NH⁷⁺ at a bond length of 0.4, 5gδ state: a lower bound for an excited state, by cutting at its nodes

An electron moves around two fixed nuclei on the z axis: A, of charge 7, at z = −0.2, and B, of charge 1, at z = 0.2. Its distances are a from A and b from B. In atomic units, without the constant Coulomb energy between A and B,
  H = −∇²/2 + V, with V = −7/a − 1/b.
Use the prolate spheroidal coordinates λ = 5(a + b)/2 and μ = 5(a − b)/2, and let p = λ² − μ², so that λ ≥ 1, −1 ≤ μ ≤ 1 and V = 30μ/p − 40λ/p. The eigenfunctions with angular momentum 2 about the axis can be taken to be (x + iy)² times a function of λ times a function of μ. E is the energy of the one with no nodes in λ and two nodes in μ, named here by its united-atom limit. Numerically, E ≈ −1.28065 (computed). The task is to prove E ≥ −1.283 without a basis set.

With the factor (x + iy)² taken out, 0.08p(H + 1.283) acts as the sum of
  L = −(λ² − 1)∂²/∂λ² − 6λ∂/∂λ + 0.10264λ² − 3.2λ and
  M = −(1 − μ²)∂²/∂μ² + 6μ∂/∂μ + 2.4μ − 0.10264μ².
Let F be L's eigenvalue with no nodes, and G be M's with two nodes. If −1.283 is replaced by a higher energy, F + G falls, because p > 0, and it vanishes at E. So the claim is that F + G ≥ 0. Numerically F ≈ −13.9324 and G ≈ 13.9736, so the two lower bounds can afford to lose 0.0412 between them.

To bound an eigenvalue with n nodes, cut the range at any n points. Vanishing there is n conditions, so by the min–max principle the eigenvalue is at least the lowest of the pieces' own lowest eigenvalues, for functions that vanish at the cuts. Nothing is lost if the cuts are at the true nodes. By Barta's inequality, a piece's lowest eigenvalue is at least the infimum of w = Lφ/φ, or Mφ/φ, for any smooth φ that is positive inside it. Take φ to be exp(−S) times a factor that vanishes at the cuts, with separate coefficients in S on each piece. Each round works on one variable, and first tries moving its cuts, if any are free to move. If there are none, or that wins back too little of the loss, it adds a term instead. The terms to try are drawn at random from a short list. They are judged by the total over the pieces, since moving the cuts can share out a gain. Optimized values are only computed. The losses come from the printed numbers, as does the final percentage, which is rounded up.

λ needs no cut.
On λ ≥ 1, with φ = exp(−αλ),
  w = −α²(λ² − 1) + (6α − 3.2)λ + 0.10264λ².
The best choice is α ≈ 0.193, for which inf w ≈ −15.90.

First cut μ at the nodes of the united atom's spherical harmonic, μ = −0.38 and 0.38. With only μ in S, some piece has no bound (computed), so include μ² too.
On −1 ≤ μ ≤ −0.38, with φ = (−0.38 − μ) exp(−αμ − βμ²),
  w = 2β(1 − μ²) + (2.4 − 6α)μ − (12β + 0.10264)μ² − 2α(1 − μ²)/(−0.38 − μ) − 6μ/(−0.38 − μ) − 4βμ(1 − μ²)/(−0.38 − μ) − (1 − μ²)(α + 2βμ)².
The best choice is α ≈ 1.39 and β ≈ 0.279, for which inf w ≈ 12.17.
On −0.38 ≤ μ ≤ 0.38, with φ = (0.38 + μ)(0.38 − μ) exp(−αμ − βμ²),
  w = 2β(1 − μ²) + (2.4 − 6α)μ − (12β + 0.10264)μ² − (14μ² − 2)/((0.38 + μ)(0.38 − μ)) − 4αμ(1 − μ²)/((0.38 + μ)(0.38 − μ)) − 8βμ²(1 − μ²)/((0.38 + μ)(0.38 − μ)) − (1 − μ²)(α + 2βμ)².
The best choice is α ≈ 0.048 and β ≈ −0.086, for which inf w ≈ 13.65.
On 0.38 ≤ μ ≤ 1, with φ = (μ − 0.38) exp(−αμ − βμ²),
  w = 2β(1 − μ²) + (2.4 − 6α)μ − (12β + 0.10264)μ² + 2α(1 − μ²)/(μ − 0.38) + 6μ/(μ − 0.38) + 4βμ(1 − μ²)/(μ − 0.38) − (1 − μ²)(α + 2βμ)².
The best choice is α ≈ −1.42 and β ≈ 0.404, for which inf w ≈ 15.63.

Round 1. The bounds lose 2.0 on F and 1.8 on G, so work on F. The best S is about 0.19λ, for which w is −3.8, −9.9, −15.5, 4.5 and 196.7 at λ = 2, 6, 13, 33 and 72. Try another term in S:
  term | inf w
  1/(1 + λ) | −15.0186
  ln(λ) | −13.9382
  1/λ | −15.6134
Keep ln(λ), so that S = αλ + β ln(λ).

Round 2. The bounds lose 0.0058 on F and 1.8 on G, so work on G. The lowest piece is −1 ≤ μ ≤ −0.38. A piece's level rises as it shrinks, so adjust the cuts numerically, towards equal bounds. Rounded, the new cuts are at μ = −0.428 and 0.326, and inf w on the pieces is 13.881, 13.910 and 13.880.

Round 3. The bounds lose 0.0058 on F and 0.094 on G, so work on G. An attempt to move the cuts gains little. The piece whose bound is furthest below its own computed level is 0.326 ≤ μ ≤ 1, where the best S is about −1.0928μ + 0.323μ², for which w is 22.112, 14.071, 13.896, 13.987 and 13.944 at μ = 0.36, 0.51, 0.66, 0.81 and 0.95. Try another term in S:
  term | inf w on each piece
  ln(2 + μ) | 13.968, 13.910, 13.997
  1/(2 − μ) | 13.980, 13.911, 13.978
  μ⁴ | 13.971, 13.912, 13.985
  ln(2 − μ) | 13.979, 13.911, 13.982
Keep ln(2 + μ), which has the highest total, so that S = αμ + βμ² + γ ln(2 + μ).

Round 4. The bounds lose 0.0058 on F and 0.064 on G, so work on G. The lowest piece is −0.428 ≤ μ ≤ 0.326. A piece's level rises as it shrinks, so adjust the cuts numerically, towards equal bounds. Rounded, the new cuts are at μ = −0.4279 and 0.3249, and inf w on the pieces is 13.9642, 13.9661 and 13.9639.

The bounds are now about −13.9382 and 13.9639, whose sum is safely positive. So it is enough to prove F ≥ −13.95 and G ≥ 13.95. On each piece, try subsets of the terms, and keep the fewest that leave room for rounding. Round their coefficients one at a time, optimizing the rest again. With these rounded coefficients, each piece's inequality is one for a polynomial on an interval, and is proved by Bernstein subdivision:
  λ ≥ 1: φ = exp(−S) with S = 0.3195λ − 1.974 ln(λ) gives w ≥ −13.95
  −1 ≤ μ ≤ −0.4279: φ = (−0.4279 − μ) exp(−S) with S = 1.16μ + 1.06μ² + 2 ln(2 + μ) gives w ≥ 13.95
  −0.4279 ≤ μ ≤ 0.3249: φ = (0.3249 − μ)(0.4279 + μ) exp(−S) with S = 0.2405μ − 0.003μ² gives w ≥ 13.95
  0.3249 ≤ μ ≤ 1: φ = (μ − 0.3249) exp(−S) with S = 5.803μ − 0.64μ² − 15 ln(2 + μ) gives w ≥ 13.95
Hence F + G ≥ 0, and E ≥ −1.283, which is within 0.19% of the computed E.